Temple's bound for Li₂HeH₂⁹⁺ as a piece of the face-centred cubic lattice

Nuclei 1–5, of charges 1, 3, 2, 3, 1, are fixed at (0,0,1), (1,1,1), (2,1,0), (3,1,1) and (4,2,1), in units of 0.8/√2. An electron in ℝ³, at distances r₁, …, r₅ from them, has H = −½Δ − 1/r₁ − 3/r₂ − 2/r₃ − 3/r₄ − 1/r₅ in atomic units. We enclose its ground energy E from a trial function's mean ⟨H⟩ and variance σ².

Bounds are rounded outwards (lower ones down, upper ones up), and gaps come from the printed numbers. Each basis's ⟨H⟩ and Eckart's numerator are rounded up, and ρ and Eckart's denominator down.

The point group C₂ makes the sites within {1,5} and {2,4} equivalent. The distances, which the sums use unrounded, are
site | to 1 | to 2 | to 3 | to 4 | to 5 | others' charge/distance, summed | ⟨H⟩ in its 1s orbital
1 | 0 | 0.8 | 1.39 | 1.79 | 2.53 | 7.27 | −6.05
2 | 0.8 | 0 | 0.8 | 1.13 | 1.79 | 6.96 | −11.3
3 | 1.39 | 0.8 | 0 | 0.8 | 1.39 | 8.94 | −10.1

The ground state has no node, so the group leaves it unchanged, and all trial functions below are invariant too. If ρ is at most the next level of that symmetry, then ⟨(H−E)(H−ρ)⟩ ≥ 0, so E ≥ ⟨H⟩ − σ²/(ρ − ⟨H⟩) once ⟨H⟩ < ρ. Birman–Schwinger with N Sturmian shells on each of the 5 sites and a bounded tail certifies these floors under the first three such levels:
N | lowest | second | third | time
2 | −15.0 | −11.3 | −8.70 | 40 ms
4 | −12.8 | −8.54 | −6.54 | 30 ms
6 | −12.6 | −8.21 | −6.34 | 80 ms
8 | −12.6 | −8.14 | −6.32 | 0.3 s
11 | −12.49 | −8.111 | −6.303 | 3.0 s
So take ρ = −8.12.

As a first trial function u, add up
e^(−0.8rᵢ²) + 10e^(−4rᵢ²) + 7e^(−25rᵢ²) for i = 2,4;
7e^(−4r₃²) + 3e^(−25r₃²).
With T = −½Δ and V = T − H, normalized u has ⟨T⟩ = 4.14, ⟨V⟩ = 16.37, ‖Tu‖² = 62.2, 2⟨Tu,Vu⟩ = 226.0 and ⟨V²⟩ = 332.9. So ⟨H⟩ is in [−12.23, −12.22] and σ² = ‖Hu‖² − ⟨H⟩² ≈ 62.2 − 226.0 + 332.9 − 149.5, from unrounded integrals, is at most 19.7, which gives E ≥ −12.23 − 19.7/4.1 ≥ −17.1.

Now give each site Gaussians with exponents 0.2×2.5ʲ, j = 0–31 for s, 1–10 for p, 1–6 for d and 2–4 for f, and keep their combinations of that symmetry; the interval integrals take 12 s. Temple uses the Ritz vector, and Lehmann's bound is Temple's maximized over the basis, which grows in j or in angular momentum, whichever gives the smaller σ². The split is the percentage of σ² within 0.04 of a site, from 0.04 to 0.4, and beyond 0.4 (uncertified).
basis | size | ⟨H⟩ | σ² ≤ | split | Temple | Lehmann | its gap/(−E)
s, j≤3 | 12 | −11.92 | 22.0 | 35/53/12 | −17.8 | −16.3 | 35%
s, j≤6 | 21 | −12.29 | 15.5 | 78/16/6 | −16.1 | −14.8 | 20%
s, j≤10 | 33 | −12.308 | 4.45 | 62/17/21 | −13.38 | −13.23 | 7.4%
s, j≤15 | 48 | −12.308 | 1.97 | 15/38/47 | −12.78 | −12.71 | 3.2%
sp, j≤15 | 118 | −12.4553 | 0.404 | 68/12/20 | −12.549 | −12.535 | 0.64%
sp, j≤20 | 133 | −12.4553 | 0.157 | 18/31/51 | −12.492 | −12.488 | 0.26%
spd, j≤20 | 211 | −12.46040 | 0.0364 | 77/9/14 | −12.4688 | −12.4682 | 0.063%
spd, j≤25 | 226 | −12.46040 | 0.0114 | 27/27/46 | −12.4631 | −12.4627 | 0.018%
spdf, j≤25 | 277 | −12.460553 | 0.00392 | 75/10/15 | −12.46146 | −12.46138 | 0.0066%
spdf, j≤31 | 295 | −12.460553 | 0.00126 | 21/31/48 | −12.46085 | −12.46078 | 0.0018%
In the last row Temple's bound is 0.00126/4.34 ≈ 0.00029 under ⟨H⟩, and beats the Sturmian floor −12.49.

Raising the top exponent from 49 to 1907 divides σ² by 3.5 and lifts Temple's bound by 2.7, while the unrounded ⟨H⟩ moves by 0.01. A missing cusp costs variance in proportion to (charge × ψ)² at the site. The best ψ has |ψ| = 0.14 at {1,5}, |ψ| = 1.8 at {2,4} and |ψ| = 1.2 at {3}, which, counting every site, predicts shares of <1%, 91% and 9%; within 0.04 of the sites, the row s, j≤6 has <1%, 91% and 9%. In the row s, j≤6, Lehmann's vector cuts Temple's error, measured from −12.460553, 1.6-fold although only 84% of it is the wanted state; 9% is the last row's second Ritz state, at −8.09.

Leaving out some of the 295 functions moves the two unrounded bounds as follows:
left out | ⟨H⟩ rises by | Lehmann falls by
j>10 | 5.2×10⁻⁵ | 0.42
exponents up to 0.5 | 1.0×10⁻⁵ | 3.3×10⁻⁵
p | 0.0061 | 0.036
d | 0.0027 | 0.014
f | 0.00015 | 0.0013
those on {1,5} | 0.00047 | 0.0040
those on {2,4} | 0.42 | 0.44
those on {3} | 0.040 | 0.030

With ρ = −11.3 from N = 2, Temple's last gap would be 0.0011 in place of 0.00029. Ignoring symmetry, ρ couldn't exceed the first excited level, about −10.52 (uncertified), which would widen the gap at least 2.2-fold. Lehmann's method with two levels under ρ = −6.31 gives E ≥ −12.46072. Its floor for the second level of this symmetry, with the second Ritz value, puts that level in [−8.09081, −8.09043], which is [4.36974, 4.37029] above E. By Eckart's inequality, at most (⟨H⟩ − E)/(ρ − E) ≤ 0.00017/4.34 ≤ 4.0×10⁻⁵ of the last Ritz vector's squared norm lies outside the true state. Altogether −12.46072 ≤ E ≤ −12.460553.